Handy–Bessis bounds for the asymmetric double well 2x⁸ + 5x⁶ − 5x⁴ − 5x³ + 2x²

A particle on the whole line has H = ½p² + V, with V = 2x⁸ + 5x⁶ − 5x⁴ − 5x³ + 2x² and ħ = m = 1. V has a local minimum of −1.82 at x ≈ 0.871; a local minimum of 0 at x = 0; a local maximum of 0.0326 at x ≈ 0.211. Bound the lowest level, E₀.

Bounds, including derived ones, are rounded outwards (lower ones down, upper ones up). Widths come from the printed numbers.

The lowest state has no node, so μₜ = ∫xᵗψ dx are the moments of a positive measure. For a test function h, (H − E)h = R with
  R = −0.5h″ + (2x⁸ + 5x⁶ − 5x⁴ − 5x³ + 2x² − E)h.
At E = E₀, ∫Rψ dx = 0. Taking h = xᵗ gives
  2μₜ₊₈ + 5μₜ₊₆ − 5μₜ₊₄ − 5μₜ₊₃ + 2μₜ₊₂ − Eμₜ − 0.5t(t − 1)μₜ₋₂ = 0
With μ₀ = 1, in terms of E, μ₁, μ₂, μ₃, μ₄, μ₅, μ₆ and μ₇,
  μ₈ = 0.5E − μ₂ + 2.5μ₃ + 2.5μ₄ − 2.5μ₆
  μ₉ = 0.5Eμ₁ − μ₃ + 2.5μ₄ + 2.5μ₅ − 2.5μ₇
  μ₁₀ = 0.5 − 1.25E + 2.5μ₂ + 0.5Eμ₂ − 6.25μ₃ − 7.25μ₄ + 2.5μ₅ + 8.75μ₆
  μ₁₁ = 1.5μ₁ − 1.25Eμ₁ + 2.5μ₃ + 0.5Eμ₃ − 6.25μ₄ − 7.25μ₅ + 2.5μ₆ + 8.75μ₇

Their Hankel matrix must be positive. For instance,
  μ₆μ₈ − μ₇² = 0.5Eμ₆ − μ₂μ₆ + 2.5μ₃μ₆ + 2.5μ₄μ₆ − 2.5μ₆² − μ₇² ≥ 0
Where that fails, some h has R > 0, which the integral above forbids at E₀. At E = −0.2,
  h = x⁶ − 2x⁴ − 3x³ − x² + 4x + 5.66
  h″ = 30x⁴ − 24x² − 18x − 2
  R = 2x¹⁴ + x¹² − 6x¹¹ − 17x¹⁰ − 12x⁹ + 18.32x⁸ + 45x⁷ + 44.5x⁶ − 21x⁵ − 65.7x⁴ − 20.9x³ + 23.12x² + 9.8x + 2.132
R is positive, with minimum 0.098 at x ≈ 0.866. As h > 0 too, the local energy E + R/h exceeds E, and E₀ > −0.2 (Barta).
At E = 1.5,
  h = x⁶ − x⁵ − 7x⁴ + 5x³ + 18x² − 6x − 14
  h″ = 30x⁴ − 20x³ − 84x² + 30x + 36
  R = 2x¹⁴ − 2x¹³ − 9x¹² + 5x¹¹ − 4x¹⁰ + 13x⁹ + 104x⁸ − 22x⁷ − 200.5x⁶ − 48.5x⁵ + 131.5x⁴ + 60.5x³ − 13x² − 6x + 3
R is positive, with minimum 1.9 at x ≈ 0.205. Here h changes sign at x ≈ −1.00 and 1.25. Kept only where h < 0, so that hR < 0, the test function is a trial state of energy below E, so E₀ < 1.5.
The table has the best bounds found as more moments are used, each with an exactly checked h. Diagonalization guides the search for E. The interval's width is relative to the first excitation energy, E₁ − E₀ ≈ 2.66.

moments up to | matrix size | E₀ | width | seconds
x⁸ | 5 | ≥ −1.9 | — | 0.03
x¹⁰ | 6 | ≥ −1.9 | — | 0.04
x¹² | 7 | ≥ −1.0 | — | 0.04
x¹⁴ | 8 | [0.06, 1.3] | 0.47 | 0.05
x¹⁶ | 9 | [0.29, 1.09] | 0.30 | 0.06
x²⁰ | 11 | [0.57, 0.75] | 0.068 | 0.09
x²⁴ | 13 | [0.619, 0.655] | 0.014 | 0.1
x²⁸ | 15 | [0.6417, 0.6480] | 0.0024 | 0.2
x³² | 17 | [0.6425, 0.64367] | 4.4×10⁻⁴ | 0.3
x⁴⁰ | 21 | [0.643325, 0.643355] | 1.1×10⁻⁵ | 0.5

Any positive factor may multiply both the measure and the test function, which changes the recursion. With moments up to x²⁰, and factors scaled to the diagonalized state's size:

factor | E₀ | width
exp(−0.4x²) | [0.55, 0.70] | 0.056
exp(−x²) | [0.55, 0.679] | 0.048
exp(−2x²) | [0.616, 0.72] | 0.039
exp(−0.3x⁴) | [0.618, 0.654] | 0.014
exp(−0.7x⁴) | [0.637, 0.657] | 0.0075
exp(−2x⁴) | ≤ 0.78 | —

With the factor exp(−0.7x⁴),
  R = −0.5h″ + 2.8x³h′ + (2x⁸ + 1.08x⁶ − 5x⁴ − 5x³ + 6.2x² − E)h
  2μₜ₊₈ + 1.08μₜ₊₆ − 5μₜ₊₄ − 5μₜ₊₃ + 0.2(14t + 31)μₜ₊₂ − Eμₜ − 0.5t(t − 1)μₜ₋₂ = 0
At E = 0.61,
  h = x⁸ − 0.6x⁷ − 4x⁶ + 0.7x⁵ + 5.6x⁴ − 0.7x³ − 3.55x² + 4.1x + 5.78
  h′ = 8x⁷ − 4.2x⁶ − 24x⁵ + 3.5x⁴ + 22.4x³ − 2.1x² − 7.1x + 4.1
  h″ = 56x⁶ − 25.2x⁵ − 120x⁴ + 14x³ + 67.2x² − 4.2x − 7.1
  R = 2x¹⁶ − 1.2x¹⁵ − 6.92x¹⁴ + 0.752x¹³ + 1.88x¹² − 2.644x¹¹ + 50.548x¹⁰ + 8.464x⁹ − 116.384x⁸ − 5.566x⁷ + 99.3724x⁶ − 0.797x⁵ − 34.706x⁴ + 1.427x³ + 4.4015x² − 0.401x + 0.0242
R is positive, with minimum 0.011 at x ≈ 0.557. Also h > 0, so E₀ > 0.61.
At E = 1.6,
  h = x⁴ + 10x³ + 30x² − 46x − 44
  h′ = 4x³ + 30x² + 60x − 46
  h″ = 12x² + 60x + 60
  R = 2x¹² + 20x¹¹ + 61.08x¹⁰ − 81.2x⁹ − 60.6x⁸ − 104.68x⁷ − 230.12x⁶ + 226x⁵ + 802.4x⁴ − 210x³ − 326.8x² + 43.6x + 40.4
R is positive, with minimum 0.82 at x ≈ −0.436. Here h changes sign at x ≈ −0.704 and 1.55, so E₀ < 1.6.

moments up to | E₀ with this factor | width | seconds
x⁸ | ≥ −0.8 | — | 0.01
x¹⁰ | [−0.1, 2.5] | 0.98 | 0.02
x¹² | [0.24, 1.4] | 0.44 | 0.03
x¹⁴ | [0.29, 0.75] | 0.17 | 0.05
x¹⁶ | [0.621, 0.75] | 0.048 | 0.06
x²⁰ | [0.637, 0.657] | 0.0075 | 0.09
x²⁴ | [0.64295, 0.6440] | 3.9×10⁻⁴ | 0.1
x²⁸ | [0.643290, 0.64345] | 6.0×10⁻⁵ | 0.2
x³² | [0.6433337, 0.6433416] | 3.0×10⁻⁶ | 0.3
x⁴⁰ | [0.64333758, 0.64333764] | 2.3×10⁻⁸ | 0.4

Perturbation theory about the oscillator 8x², whose lowest state is exp(−2x²), multiplies that state by 1 + h₁ + h₂ + …, with
  h₁ = (1920x + 4833x² + 2560x³ + 300x⁴ − 1728x⁶ − 384x⁸)/6144
Its partial sums, of the terms as rounded, compare with the best bounds on E₀ as follows.

order | energy term | sum | (sum − nearer bound)/(E₁ − E₀)
0 and 1 | 2485/2048 ≈ 1.213 | 1.213 | 0.21
2 | ≈ −0.277 | 0.936 | 0.11
3 | ≈ 0.088 | 1.024 | 0.14
4 | ≈ −2.921 | −1.897 | −0.96
5 | ≈ 63.169 | 61.272 | 23

Let E* be the lowest level for V = 2x⁸ + 5x⁶ − 2.5x⁴ − 5x³ + 2x². With test functions exp(−0.7x⁴) h,
  R = −0.5h″ + 2.8x³h′ + (2x⁸ + 1.08x⁶ − 2.5x⁴ − 5x³ + 6.2x² − E)h
  2μₜ₊₈ + 1.08μₜ₊₆ − 2.5μₜ₊₄ − 5μₜ₊₃ + 0.2(14t + 31)μₜ₊₂ − Eμₜ − 0.5t(t − 1)μₜ₋₂ = 0
  μ₈ = 0.5E − 3.1μ₂ + 2.5μ₃ + 1.25μ₄ − 0.54μ₆
  μ₉ = 0.5Eμ₁ − 4.5μ₃ + 2.5μ₄ + 1.25μ₅ − 0.54μ₇
  μ₁₀ = (2500 − 1350E + 8370μ₂ + 2500Eμ₂ − 6750μ₃ − 32875μ₄ + 12500μ₅ + 7708μ₆)/5000
At E = −0.1,
  h = 1
  h′ = 0
  h″ = 0
  R = 2x⁸ + 1.08x⁶ − 2.5x⁴ − 5x³ + 6.2x² + 0.1
R is positive, with minimum 0.10 at x = 0. Also h > 0, so E* > −0.1.
At E = 1.2,
  h = x⁶ − 2x⁴ + 0.5x³ + 2.4x² − 1.3x − 2.3
  h′ = 6x⁵ − 8x³ + 1.5x² + 4.8x − 1.3
  h″ = 30x⁴ − 24x² + 3x + 4.8
  R = 2x¹⁴ − 2.92x¹² + x¹¹ + 0.14x¹⁰ − 7.06x⁹ + 25.992x⁸ + 7.346x⁷ − 46.984x⁶ − 1.45x⁵ + 27.97x⁴ − 0.8x³ − 5.14x² + 0.06x + 0.36
R is positive, with minimum 0.045 at x ≈ 0.386. Here h changes sign at x ≈ −1.04 and 1.28, so E* < 1.2.
Moments up to x⁴⁰ put E* in [0.99505942, 0.99505946], and E* − E₀ in [0.35172178, 0.35172188].